Certified correlations of a spin-½ Heisenberg strip with four sites and one octagon per cell

Each cell n ∈ ℤ has spins aₙ, bₙ, cₙ and dₙ of length ½ (ħ = 1), and

H = Σₙ [aₙ·bₙ + cₙ·dₙ + aₙ·aₙ₊₁ + dₙ·dₙ₊₁ + bₙ·cₙ].

Bound the mean of O = cₙ·aₙ₊₁, averaged over n, in every ground state, and then other correlations.

Bounds, including those on probabilities, are rounded outwards (lower ones down, upper ones up). Widths and probabilities come from the printed bounds.

The spectrum of O runs from −0.75 to 0.25. A matrix-product state of bond dimension χ = 48 has energy at most U = −1.9732 per cell. A ground state of H is a trial state for H + tΣₙO, so if that operator's energy is at least L(t), then t⟨O⟩ ≥ L(t) − U.

For t = 2, that operator is the sum of the translates of

K = a₂·b₂ + 0.3 c₁·d₁ + 0.7 c₂·d₂ + a₂·a₃ + d₁·d₂ + b₂·c₂ + 1.1 c₁·a₂ + 0.9 c₂·a₃.

The sectors of K begin at −3.0332 for total spin ½, −2.146 for 3/2, −0.573 for 5/2 and 1.75 for 7/2. So ⟨O⟩ ≥ (−3.034 + 1.9732)/2 ≥ −0.531.

For t = −2, take

K = a₂·b₂ + 0.3 c₁·d₁ + 0.7 c₂·d₂ + a₂·a₃ + d₁·d₂ + b₂·c₂ − 0.3 c₁·a₂ − 1.7 c₂·a₃.

The sectors of K begin at −2.388 for total spin ½, −2.097 for 3/2, −0.806 for 5/2 and 0.75 for 7/2. So ⟨O⟩ ≤ (−2.388 + 1.9732)/(−2) ≤ 0.208.

Averaged over translations, any state's density matrix on the consecutive sites c₁, d₁, a₂, b₂, c₂, d₂, a₃, b₃, c₃, d₃, a₄ (written c₁…a₄) has equal marginals on its first and last seven spins. Minimizing the energy over all such matrices, at round values of t picked with hindsight from the optimization below, gives:

t | L(t) | ⟨O⟩
−2 | −2.043 | ≤ 0.035
−1 | −1.972 | ≤ −0.001
−0.5 | −1.991 | ≤ 0.036
0.5 | −2.150 | ≥ −0.354
1 | −2.295 | ≥ −0.322
2 | −2.707 | ≥ −0.367

With t optimized for each side, and shown rounded, the interval closes as follows. Each row rests on separate certificates, which are not printed. Widths are fractions of the operator's spectral range.

best cluster tried of each length, by L(0) | L(0) | best t (lower, upper) | ⟨O⟩ | width | time
d₁…a₃ | −2.494 | 3.4, −3.84 | −0.686 to 0.204 | 89% | 0.08 s
c₁…a₃ | −2.420 | 2.58, −3.21 | −0.519 to 0.185 | 70% | 0.09 s
a₁…d₂ | −2.419 | 2.58, −3.2 | −0.519 to 0.185 | 70% | 0.1 s
a₁…a₃ | −2.227 | 1.795, −1.8934 | −0.471 to 0.130 | 60% | 0.2 s
d₁…a₄ | −2.054 | 0.95, −1.007 | −0.328 to 0.010 | 34% | 0.7 s
c₁…a₄ | −2.049 | 0.924, −0.98 | −0.321 to −0.001 | 32% | 2 s

Without any U, c₁…a₄ allows −0.75 to 0.25; with U = −1.24999 (χ = 1), −0.654 to 0.25; with U = −1.717 (χ = 2), −0.495 to 0.161; with U = −1.875 (χ = 4), −0.405 to 0.078; with U = −1.949 (χ = 8), −0.346 to 0.022.

The same method bounds other means. The last two columns, from the density matrix that gives L(0) and from the trial state, are uncertified.

operator | spectral range | proved on c₁…a₄ | width | at L(0) | trial state
aₙ·bₙ | 1 | −0.588 to −0.125 | 46% | −0.369 | −0.409
aₙ·aₙ₊₁ | 1 | −0.488 to −0.219 | 27% | −0.394 | −0.332
bₙ·cₙ | 1 | −0.691 to −0.279 | 41% | −0.525 | −0.490
dₙ·aₙ₊₁ | 1 | −0.061 to 0.229 | 29% | 0.129 | 0.141
aₙ·cₙ | 1 | 0.066 to 0.248 | 18% | 0.196 | 0.198
cₙ·aₙ₊₁ | 1 | −0.321 to −0.001 | 32% | −0.158 | −0.148
aₙ·dₙ | 1 | −0.347 to 0.034 | 38% | −0.162 | −0.186
bₙ·aₙ₊₁ | 1 | 0.031 to 0.240 | 21% | 0.165 | 0.161
cₙ·bₙ₊₁ | 1 | −0.044 to 0.225 | 27% | 0.131 | 0.119

These averages over n have consequences. The spins bₙ and cₙ are entangled for at least some n, as −0.279 < −0.25, the limit for separable states, and form a singlet with mean probability 52.9 to 94.1%. The signs of ⟨dₙ·aₙ₊₁⟩, ⟨aₙ·dₙ⟩ and ⟨cₙ·bₙ₊₁⟩ stay open.